Bounds on the width of the lowest band of a planar rotor in the potential −6 cos 2φ − 10 cos 3φ + 12 cos 4φ

A planar rotor has H = (n − g)² + V in units of its rotational constant, with V = −6 cos 2φ − 10 cos 3φ + 12 cos 4φ and n = −i d/dφ on functions of period 2π. A flux of g quanta threads its ring. Bound the width of the lowest band, Δ, which is the ground energy at g = ½ minus that at g = 0.

Bounds, including derived ones, are rounded outwards (lower ones down, upper ones up). The relative width of Δ's interval comes from the printed numbers.

Gauging g away makes ψ periodic at g = 0 and antiperiodic at g = ½. Let E₀ be the lowest periodic level, and E₊ and E₋ the lowest even and odd antiperiodic ones, so that Δ = min(E₊, E₋) − E₀. In z = cos φ, V = 96z⁴ − 40z³ − 108z² + 30z + 18. Each of these states has the sign of a known function G, so μₜ = ∫zᵗ Gψ dφ are moments of a positive measure (Handy and Bessis). Write (H − E)Gh = GR, with primes for d/dz. Then ∫GRψ = 0 for h = zᵗ is their recursion, and their Hankel minors are nonnegative.
For E₀, with G = 1 and μ₀ = 1:
  R = (z² − 1)h″ + zh′ + (96z⁴ − 40z³ − 108z² + 30z + 18 − E)h
  96μₜ₊₄ − 40μₜ₊₃ − 108μₜ₊₂ + 30μₜ₊₁ + [(t² + 18) − E]μₜ − t(t − 1)μₜ₋₂ = 0
  μ₄ = (−18 + E − 30μ₁ + 108μ₂ + 40μ₃)/96
  μ₅ = (−90 + 5E − 378μ₁ + 12Eμ₁ + 180μ₂ + 1496μ₃)/1152
  μ₆ = (−3078 + 187E − 6750μ₁ + 60Eμ₁ + 15228μ₂ + 144Eμ₂ + 9640μ₃)/13824
  μ₂μ₄ − μ₃² = (−18μ₂ + Eμ₂ − 30μ₁μ₂ + 108μ₂² + 40μ₂μ₃ − 96μ₃²)/96 ≥ 0
For E₊, with G = cos(φ/2) and μ₀ = 1:
  R = (z² − 1)h″ + (2z − 1)h′ + (96z⁴ − 40z³ − 108z² + 30z + 18.25 − E)h
  96μₜ₊₄ − 40μₜ₊₃ − 108μₜ₊₂ + 30μₜ₊₁ + [0.25(4t² + 4t + 73) − E]μₜ − tμₜ₋₁ − t(t − 1)μₜ₋₂ = 0
  μ₄ = (−73 + 4E − 120μ₁ + 432μ₂ + 160μ₃)/384
  μ₅ = (−317 + 20E − 1572μ₁ + 48Eμ₁ + 720μ₂ + 5984μ₃)/4608
  μ₆ = (−12259 + 748E − 26148μ₁ + 240Eμ₁ + 59616μ₂ + 576Eμ₂ + 38560μ₃)/55296
  μ₂μ₄ − μ₃² = (−73μ₂ + 4Eμ₂ − 120μ₁μ₂ + 432μ₂² + 160μ₂μ₃ − 384μ₃²)/384 ≥ 0
For E₋, with G = sin(φ/2) and μ₀ = 1:
  R = (z² − 1)h″ + (2z + 1)h′ + (96z⁴ − 40z³ − 108z² + 30z + 18.25 − E)h
  96μₜ₊₄ − 40μₜ₊₃ − 108μₜ₊₂ + 30μₜ₊₁ + [0.25(4t² + 4t + 73) − E]μₜ + tμₜ₋₁ − t(t − 1)μₜ₋₂ = 0
  μ₄ = (−73 + 4E − 120μ₁ + 432μ₂ + 160μ₃)/384
  μ₅ = (−413 + 20E − 1572μ₁ + 48Eμ₁ + 720μ₂ + 5984μ₃)/4608
  μ₆ = (−12739 + 748E − 28452μ₁ + 240Eμ₁ + 59616μ₂ + 576Eμ₂ + 38560μ₃)/55296
  μ₂μ₄ − μ₃² = (−73μ₂ + 4Eμ₂ − 120μ₁μ₂ + 432μ₂² + 160μ₂μ₃ − 384μ₃²)/384 ≥ 0

An h with R > 0 contradicts this, and so excludes E. For G = 1 and E = −8,
  h = −z⁸ + 1.4z⁶ − 0.6z⁵ − 0.2z⁴ + 0.7z³ + 0.02z² + 0.14z + 0.0036
  h′ = −8z⁷ + 8.4z⁵ − 3z⁴ − 0.8z³ + 2.1z² + 0.04z + 0.14
  h″ = −56z⁶ + 42z⁴ − 12z³ − 2.4z² + 4.2z + 0.04
  R = −96z¹² + 40z¹¹ + 242.4z¹⁰ − 143.6z⁹ − 236.4z⁸ + 182z⁷ + 120.32z⁶ − 99.56z⁵ − 36.8144z⁴ + 21.836z³ + 6.8112z² − 0.312z + 0.0536
R is positive for −1 < z < 1, with minimum 0.0015 at z ≈ −0.490. Here h changes sign at z ≈ −0.0257. Kept only where h < 0, so that hR < 0, the test function is a trial state of energy below E, so E₀ < −8.
For G = sin(φ/2) and E = −10.5,
  h = z⁶ + 2z⁵ + z⁴ + 0.2z³ + 0.25z² + 0.08z + 0.037
  h′ = 6z⁵ + 10z⁴ + 4z³ + 0.6z² + 0.5z + 0.08
  h″ = 30z⁴ + 40z³ + 12z² + 1.2z + 0.5
  R = 96z¹⁰ + 152z⁹ − 92z⁸ − 206.8z⁷ + 38.75z⁶ + 129.58z⁵ + 8.102z⁴ − 30.47z³ − 4.3085z² + 2.87z + 0.64375
R is positive for −1 < z < 1, with minimum 0.0051 at z ≈ −0.992. As h > 0 too, the local energy E + R/h exceeds E, and E₋ > −10.5 (Barta).
The table has the best bounds found as more moments are used, each with an exactly checked h. Diagonalization guides the search for E.

moments up to | E₀ | E₊ | E₋ | Δ | seconds
z⁴ | [−19.3, 20.1] | [−19.0, 20.5] | [−19.1, 20.3] | ≤ 39.6 | 0.06
z⁶ | [−18.9, 17.1] | [−15.0, 17.6] | [−18.4, 17.2] | ≤ 36.1 | 0.07
z⁸ | [−12.9, −0.7] | [−12.1, −0.9] | [−12.9, 3.7] | ≤ 12 | 0.08
z¹⁰ | [−11.6, −1.3] | [−11.1, −6.6] | [−10.1, −6.3] | ≤ 5 | 0.1
z¹² | [−9.6, −8.1] | [−9.4, −8.0] | [−9.6, −8.1] | ≤ 1.5 | 0.1
z¹⁶ | [−8.964, −8.881] | [−8.804, −8.729] | [−8.965, −8.879] | ≤ 0.085 | 0.1
z²⁰ | [−8.9240, −8.9209] | [−8.7683, −8.7659] | [−8.9240, −8.9209] | ≤ 0.0031 | 0.2
z²⁴ | [−8.922510, −8.922433] | [−8.767120, −8.767074] | [−8.922478, −8.922413] | ≤ 0.000097 | 0.3
z²⁸ | [−8.9224720, −8.9224707] | [−8.76709740, −8.76709682] | [−8.92244681, −8.92244586] | [0.00002389, 0.00002614] | 0.5
z³² | [−8.922471376, −8.922471360] | [−8.7670971096, −8.7670971045] | [−8.9224463282, −8.922446318] | [0.0000250318, 0.0000250580] | 0.8

The last interval for Δ has a width of 0.0010 times its midpoint. At g = ½ the ground state is odd about φ = 0 in this gauge, and the first excitation energy lies in [0.1553492084, 0.1553492237].

The same method gives Δ as the moment of inertia is scaled, with V and the unit of energy kept. The factors 2 and 3 were not tried, as diagonalization gives too small a Δ there.

factor | Δ
0.5 | [0.009557, 0.009569]
1 | [0.0000250318, 0.0000250580]